A Lovász matrix for six Pauli strings on three qubits

Each site has a spin ½ with Pauli matrices X, Y, Z, and a string is a product of these. Enclose the lowest eigenvalue E₀ of
  (a) H = Z₃ − X₁X₃ − Y₁Z₃ − 2Z₂X₃ + 2X₁Y₂Z₃ + 2Z₁X₂Y₃
  (b) H = Z₃ + X₁X₃ + 3Y₁Z₃ + Z₂X₃ − 3X₁Y₂Z₃ + 2Z₁X₂Y₃

Bounds are rounded outwards (lower ones down, upper ones up). Percentages come from the rounded numbers as printed.

(a) These terms anticommute:
  Z₃ with X₁X₃, Z₂X₃, Z₁X₂Y₃
  X₁X₃ with X₁Y₂Z₃
  Y₁Z₃ with Z₂X₃, X₁Y₂Z₃
  X₁Y₂Z₃ with Z₁X₂Y₃
On any set of mutually anticommuting strings P, Σ⟨P⟩² ≤ 1, because the operator Σ⟨P⟩P has the mean Σ⟨P⟩² and squares to that same number. These inequalities can be added with weights. The weighted sets
  2 × {Z₃, X₁X₃}
  3 × {Z₃, Z₂X₃}
  5 × {Y₁Z₃, Z₂X₃}
  2 × {X₁X₃, X₁Y₂Z₃}
  8 × {X₁Y₂Z₃, Z₁X₂Y₃}
add up to 5⟨Z₃⟩² + 4⟨X₁X₃⟩² + 5⟨Y₁Z₃⟩² + 8⟨Z₂X₃⟩² + 10⟨X₁Y₂Z₃⟩² + 8⟨Z₁X₂Y₃⟩² ≤ 20. By Cauchy–Schwarz, with each squared coupling divided by its coefficient in that sum,
  ⟨H⟩² ≤ 20·(1/5 + 1/4 + 1/5 + 4/8 + 4/10 + 4/8) = 41,
so E₀ ≥ −√41 ≥ −6.4032.

The strings X₁X₃, Z₃, Z₂X₃, Y₁Z₃, X₁Y₂Z₃ form an odd cycle in which only neighbours anticommute, so such sets need not be optimal. Write H = Σ hₖPₖ, in the order of H's terms. For a real symmetric N ⪰ 0, the operator Σ NₖₗPₖPₗ is a sum of squares, and the entries of anticommuting pairs drop out of it. With Nₖₗ = −3hₖhₗ for commuting pairs, take N =
  [6, 0, 3, −4, −6, −1]
  [0, 12, −3, −6, −3, 6]
  [3, −3, 7, 7, 1, 6]
  [−4, −6, 7, 20, 12, 12]
  [−6, −3, 1, 12, 10, 6]
  [−1, 6, 6, 12, 6, 18]
It is positive semidefinite, since
  xᵀNx = (3/4)(4x₂ − x₃ − 2x₄ − x₅ + 2x₆)² + (1/6)(6x₁ + 3x₃ − 4x₄ − 6x₅ − x₆)² + (13/4)(x₃ + 2x₄ + x₅ + 2x₆)² + (1/6)(3x₃ + 2x₄ + 3x₆)² + (1/3)(x₄ + x₆)² + (1/3)x₄².
All cross terms cancel in 3H² + Σ NₖₗPₖPₗ = 3·15 + 73. So H² ≤ 118/3 and E₀ ≥ −6.2717.

For an upper bound, take the state (unnormalized, with Z = 1 on ↑):
  (3 − i)|↑↑↑⟩ + 4|↑↑↓⟩ + 2i|↑↓↑⟩ + (−1 − 2i)|↑↓↓⟩ + 2|↓↑↑⟩ + (2 − i)|↓↑↓⟩ + (−1 − 3i)|↓↓↑⟩ + 4i|↓↓↓⟩ on sites 1, 2 and 3, with ⟨Z₃⟩ = −1/5, ⟨X₁X₃⟩ = 6/7, ⟨Y₁Z₃⟩ = 12/35, ⟨Z₂X₃⟩ = 32/35, ⟨X₁Y₂Z₃⟩ = −17/35, ⟨Z₁X₂Y₃⟩ = −6/7
This gives ⟨H⟩ = −1/5 − 6/7 − 12/35 − 2·(32/35) + 2·(−17/35) + 2·(−6/7) = −207/35 ≤ −5.9142.

Hence −6.2717 ≤ E₀ ≤ −5.9142, a gap of 6.0% of the trial energy's depth below the spectrum's mean (at 0). Numerically (uncertified) E₀ ≈ −5.9370, so the lower bound has 94% of the slack.

(b) The weighted sets
  4 × {Z₃, X₁X₃}
  5 × {Y₁Z₃, Z₂X₃}
  7 × {Y₁Z₃, X₁Y₂Z₃}
  1 × {Z₃, Z₁X₂Y₃}
  7 × {X₁Y₂Z₃, Z₁X₂Y₃}
add up to 5⟨Z₃⟩² + 4⟨X₁X₃⟩² + 12⟨Y₁Z₃⟩² + 5⟨Z₂X₃⟩² + 14⟨X₁Y₂Z₃⟩² + 8⟨Z₁X₂Y₃⟩² ≤ 24. By Cauchy–Schwarz,
  ⟨H⟩² ≤ 24·(1/5 + 1/4 + 9/12 + 1/5 + 9/14 + 4/8) = 2136/35,
so E₀ ≥ −7.8121.

With Nₖₗ = −3hₖhₗ for commuting pairs, take N =
  [9, 2, −9, 4, 9, 5]
  [2, 15, −9, −3, −1, −6]
  [−9, −9, 27, 7, −1, −18]
  [4, −3, 7, 9, 9, −6]
  [9, −1, −1, 9, 13, −1]
  [5, −6, −18, −6, −1, 25]
It is positive semidefinite, since
  xᵀNx = (1/9)(9x₁ + 2x₂ − 9x₃ + 4x₄ + 9x₅ + 5x₆)² + (1/4)(−3x₂ + 8x₃ + 5x₄ + 4x₅ − 6x₆)² + (1/2)(−x₂ + 2x₃ + x₄ − x₆)² + (1/612)(13x₂ + 17x₄ − 8x₆)² + (1/68)(28x₂ − 29x₆)² + (1/4)x₆².
All cross terms cancel in 3H² + Σ NₖₗPₖPₗ = 3·25 + 98. So H² ≤ 173/3 and E₀ ≥ −7.5939.

For an upper bound, take the state:
  (4 − 2i)|↑↑↑⟩ + 7i|↑↑↓⟩ − 3|↑↓↑⟩ + (−1 − 4i)|↑↓↓⟩ − 3i|↓↑↑⟩ + (−4 + i)|↓↑↓⟩ + (2 + 4i)|↓↓↑⟩ + 7|↓↓↓⟩ on sites 1, 2 and 3, with ⟨Z₃⟩ = −37/95, ⟨X₁X₃⟩ = ⟨Z₁X₂Y₃⟩ = −78/95, ⟨Y₁Z₃⟩ = −16/19, ⟨Z₂X₃⟩ = −34/95, ⟨X₁Y₂Z₃⟩ = 43/95
This gives ⟨H⟩ = −37/95 − 78/95 + 3·(−16/19) − 34/95 − 3·(43/95) + 2·(−78/95) = −674/95 ≤ −7.0947.

Hence −7.5939 ≤ E₀ ≤ −7.0947, a gap of 7.0% of the trial energy's depth below the spectrum's mean (at 0). Numerically E₀ ≈ −7.1157, so the lower bound has 96% of the slack.